Bose–Bose mixture on the kagome lattice at filling 1/2 + 1/4

Each site of the infinite kagome lattice (corner-sharing triangles) holds any number of bosons a and b, with n = n_a + n_b. A site has 4 neighbours.
H = −Σ_⟨ij⟩ K_ij + Σ u_i, with K_ij = a_i†a_j + ¼b_i†b_j + h.c. and u = 15n_a(n_a − 1) + 30n_b(n_b − 1) − 15n_a n_b.
Bound e, the lowest energy per site at mean density ⟨n_a⟩ = 1/2 and ⟨n_b⟩ = 1/4.

Bounds and percentage ranges are rounded outwards (lower ends down, upper ends up), and the tail's coefficients down. Gaps and other percentages come from the printed numbers.

Anderson's bound writes H as a sum of overlapping cluster Hamiltonians h, each at least its lowest level. A chemical potential handles the density: replacing u by v = u + 3.04n_a + 12.51n_b shifts e by 4.6475. Each h conserves N = Σ n, so small N can be diagonalized (levels at or near the minimum are rounded down, to certified floors). For the tail of large N, h is bounded by a sum of one-site floors, since K_ij ≤ κ_i + κ_j with κ = n_a + ¼n_b, and minimizing over the composition gives u ≥ (105/16)n² − 15n_a − 30n_b. Of the coefficients of n_a and n_b, the lower is used for n.
A bond has h = −K₁₂ + ¼(v₁ + v₂). On |a, b⟩, |ab, 0⟩ (symmetrized) it is [3.8875, −5/4; −5/4, 0.1375]. For N = 0…5 the lowest levels, with their (N_a, N_b), are 0, −0.24 (1, 0), −0.241 (1, 1), 0.031 (2, 1), −0.2419 (2, 2), 2.593 (3, 2). For whole n the floor is 1.6406n² − 4.6225n ≥ 5n − 14.1021 on each end, so h ≥ 5N − 28.2042, which is at least 1.7958 from N = 6 on. So e ≥ −4.6475 + 2 × (−0.2419) ≥ −5.132.

For the star of bonds around a site, let h be 0.54u + 1.24n_a + 6.92n_b at the centre, plus the mean of 0.46u + 0.88n_a + 6.12n_b − 2K over its 4 neighbours. For N = 0…8 the lowest levels, with their (N_a, N_b), are 0, −0.393 (1, 0), −0.448 (2, 0), −0.446 (2, 1), −0.432 (3, 1), −0.4566 (3, 2), −0.339 (4, 2), −0.419 (4, 3), −0.352 (4, 4), and none is below −0.296 from there to N = 14. For whole n the floor is 3.54375n² − 9.78n ≥ 3n − 11.385 on the centre and 0.75468n² − 2.045n ≥ 3n − 8.34288 on each of 4 tips, so h ≥ 3N − 44.757, which is at least 0.243 from N = 15 on. The stars add up to H with u replaced by u + 2.12n_a + 13.04n_b, so e ≥ −4.32 − 0.4566 ≥ −4.777.

Trial states bound e from above. The best Gutzwiller product of one-site states that was found has probabilities P(0), P(1), … ≈ 0.501, 0.254, 0.240, 0.005, <0.001, … with |⟨a⟩| = 0.47 and |⟨b⟩| = 0.30. From its unrounded amplitudes, on-site energy −3.5257 and hopping −0.9768 give e ≤ −4.502. Products of clusters of 2 sites, holding 1/4 of the bonds, give −4.524. Those of 3 sites, holding 1/2 of the bonds, give −4.554.

In the table, a cluster's bonds first have equal weights within a class, each with its share of its ends. Then each u, n_a, n_b and bond gets its own weight. The chemical potential is optimized for every entry. Sectors up to the listed N are certified one by one, on symmetric states, which hold the lowest level by Perron–Frobenius. Gaps from the reweighted bounds to −4.554 are relative to T = 1.04, the size of the hopping energy in the cluster product.
clusters | sites | N ≤ | states in the largest sector | e ≥ (equal) | e ≥ (reweighted) | gap | seconds
bonds | 2 | 18 | 50 | −5.129 | −5.129 | 55% | 0.4
pairs of adjacent bonds | 3 | 10 | 225 | −4.941 | −4.934 | 37% | 0.6
triangles | 3 | 10 | 78 | −4.911 | −4.911 | 34% | 0.2
stars | 5 | 15 | 8579 | −4.786 | −4.769 | 21% | 8

Once averaged over the lattice's symmetries, a state has the same ⟨n⟩, ⟨u⟩ and ⟨K⟩ throughout each class, and reweighting exploits that. The optimum of the equally weighted stars has these uncertified averages:
part | averages | its best share of the class's u or K
α: 1 site of degree 4 | ⟨n⟩ = 0.62, ⟨u⟩ = −2.09 | 0.54
β: 4 sites of degree 1 | ⟨n⟩ = 0.88, ⟨u⟩ = −4.88 | 0.46
4 bonds α–β | ⟨K⟩ = 0.65 | 1.00
After reweighting, ⟨u⟩ = −3.49 on sites and ⟨K⟩ = 0.64 on bonds. Leaving the weights of n or of u unoptimized gives −4.776 or −4.771. With all weights free, also making equivalent sites agree on every P(n) up to n = 4 adds nothing visible. At the reweighted optimum (−4.769) the 5-site cluster has N = 2, 3 and 5 with weights 0.25, 0.25 and 0.50, and P(n) ≈ 0.497, 0.261, 0.236, 0.006, <0.001, … on a site of degree 4, against 0.500, 0.256, 0.239, 0.005, <0.001, … in the cluster product. Thus −4.769 ≤ e ≤ −4.554, and the Gutzwiller bound is too high by 5.0% to 26% of T.

With the hopping scaled by s, using reweighted triangles:
s | e ≥ | Gutzwiller e ≤
1/4 | −4.010 | −3.900
1/2 | −4.288 | −4.074
3/4 | −4.588 | −4.273
5/4 | −5.283 | −4.762
3/2 | −5.680 | −5.053
2 | −6.538 | −5.722
As e is concave in s, the true hopping energy at s = 1 is at least (−6.538 + 4.554)/1 = −1.984 and at most (−4.554 + 4.01)/0.75 < −0.725.